Ising wheel of six spins with a uniform cavity mode

With Pauli matrices X, Y, Z, and no cut-off on the quanta, whose energy is the unit,
H = h + a†a + gV(a + a†), g = 0.2,
h = X₁ + X₂ + X₃ + X₄ + X₅ + X₆ + 0.25(Z₁Z₂ + Z₁Z₃ + Z₁Z₄ + Z₁Z₅ + Z₁Z₆ + Z₂Z₃ + Z₂Z₆ + Z₃Z₄ + Z₄Z₅ + Z₅Z₆),
V = Z₁ + Z₂ + Z₃ + Z₄ + Z₅ + Z₆.
Enclose the lowest energy E.

Bounds are rounded outwards (lower ones down, upper ones up). Gaps come from the printed numbers.

h has the lowest level −6.13333. With |A|² = A†A, dropping |a + gV|² leaves h − 0.04V² ≥ −6.318, where
V² = 6 + 2(Z₁Z₂ + Z₁Z₃ + Z₁Z₄ + Z₁Z₅ + Z₁Z₆ + Z₂Z₃ + Z₂Z₄ + Z₂Z₅ + Z₂Z₆ + Z₃Z₄ + Z₃Z₅ + Z₃Z₆ + Z₄Z₅ + Z₄Z₆ + Z₅Z₆).
The bound ignores the commutators
C = [h, V] = −2i(Y₁ + Y₂ + Y₃ + Y₄ + Y₅ + Y₆),
D = [V, C] = −4(X₁ + X₂ + X₃ + X₄ + X₅ + X₆),
C†C = 24 + 8(Y₁Y₂ + Y₁Y₃ + Y₁Y₄ + Y₁Y₅ + Y₁Y₆ + Y₂Y₃ + Y₂Y₄ + Y₂Y₅ + Y₂Y₆ + Y₃Y₄ + Y₃Y₅ + Y₃Y₆ + Y₄Y₅ + Y₄Y₆ + Y₅Y₆).

Eigenstates have ⟨[H, Va]⟩ = ⟨(C − V)a − gV²⟩ = 0. Adding cg times this and its adjoint turns the square into |a + g(1 − c)V − gcC|², and leaves h − g²[(1 + c²)V² − c(1 − c)D + c²C†C]. Its lowest level, a lower bound on E for any c, is at least −6.246 at c = 0.1, −6.227 at 0.15, −6.220 at 0.2, −6.226 at 0.25 and −6.243 at 0.3 (near the best of eleven values tried, 20 ms in all). For c = 0.2 the operator is
h − 0.0416V² + 0.0064D − 0.0016C†C = −0.288 + 0.9744(X₁ + X₂ + X₃ + X₄ + X₅ + X₆) − 0.0128(Y₁Y₂ + Y₁Y₃ + Y₁Y₄ + Y₁Y₅ + Y₁Y₆ + Y₂Y₃ + Y₂Y₄ + Y₂Y₅ + Y₂Y₆ + Y₃Y₄ + Y₃Y₅ + Y₃Y₆ + Y₄Y₅ + Y₄Y₆ + Y₅Y₆) + 0.1668(Z₁Z₂ + Z₁Z₃ + Z₁Z₄ + Z₁Z₅ + Z₁Z₆ + Z₂Z₃ + Z₂Z₆ + Z₃Z₄ + Z₄Z₅ + Z₅Z₆) − 0.0832(Z₂Z₄ + Z₂Z₅ + Z₃Z₅ + Z₃Z₆ + Z₄Z₆).

The adiabatic bound works with the coordinate q = (a + a†)/2 instead. The zero-point energy of an oscillator of frequency κ gives a†a ≥ (1 − κ²)q² − (1 − κ)/2, and what is left can be minimized at each q. The lowest level of h + 0.4qV is concave in q, so it lies above its chords, and its slope is at most 2.4 in size. At q = 0, ±0.2, …, ±1.4 it is at least −6.134, −6.144, −6.174, −6.225, −6.296, −6.386, −6.496, −6.626. With κ = 0.7 the worst piece is −6.134 − 0.05q + 0.51q² − 0.15, at q ≈ 0.049, so E ≥ −6.286. A finer and wider grid gives −6.209 at κ = 0.85, and a coherent state at q = 0 gives E ≤ −6.133.

Ritz gives −6.1797 with 1 quantum, −6.18315 with 2 and −6.1834578 with 4. From below, E ≥ x if every 64×64 pivot Fₙ = h + n − x − (n + 1)g²VFₙ₊₁⁻¹V is positive, where a completed square shows Fₙ ≥ n/2 for large n. With that and Ritz at 17 quanta, E is in [−6.1834595, −6.1834594] (70 ms). Relative to the shift from h's level (≈ 0.0501) the gaps are 269% (square), 73% (commutator) and 51% (adiabatic).

uncertified means | h | V² | D | C†C
lowest level at c = 0 | −6.12 | 4.92 | 23.71 | 28.77
at c = 0.2 | −6.13 | 4.77 | 23.67 | 29.63
Ritz state, with ⟨a†a⟩ ≈ 0.018 | −6.09 | 4.58 | 23.47 | 32.10

As g varies, with the lower bounds on the left:
g | square | commutator (c) | adiabatic (κ) | E | coherent state
0.05 | −6.145 | −6.139 (0.2) | −6.139 (0.99) | [−6.137, −6.136] | −6.133
0.1 | −6.178 | −6.154 (0.2) | −6.154 (0.96) | [−6.146, −6.145] | −6.133
0.15 | −6.234 | −6.181 (0.2) | −6.174 (0.92) | [−6.161, −6.160] | −6.133
0.2 | −6.318 | −6.220 (0.2) | −6.209 (0.85) | [−6.184, −6.183] | −6.133
0.3 | −6.591 | −6.356 (0.2) | −6.310 (0.65) | [−6.262, −6.261] | −6.133
0.4 | −7.131 | −6.675 (0.25) | −6.569 (0.2) | [−6.454, −6.453] | −6.135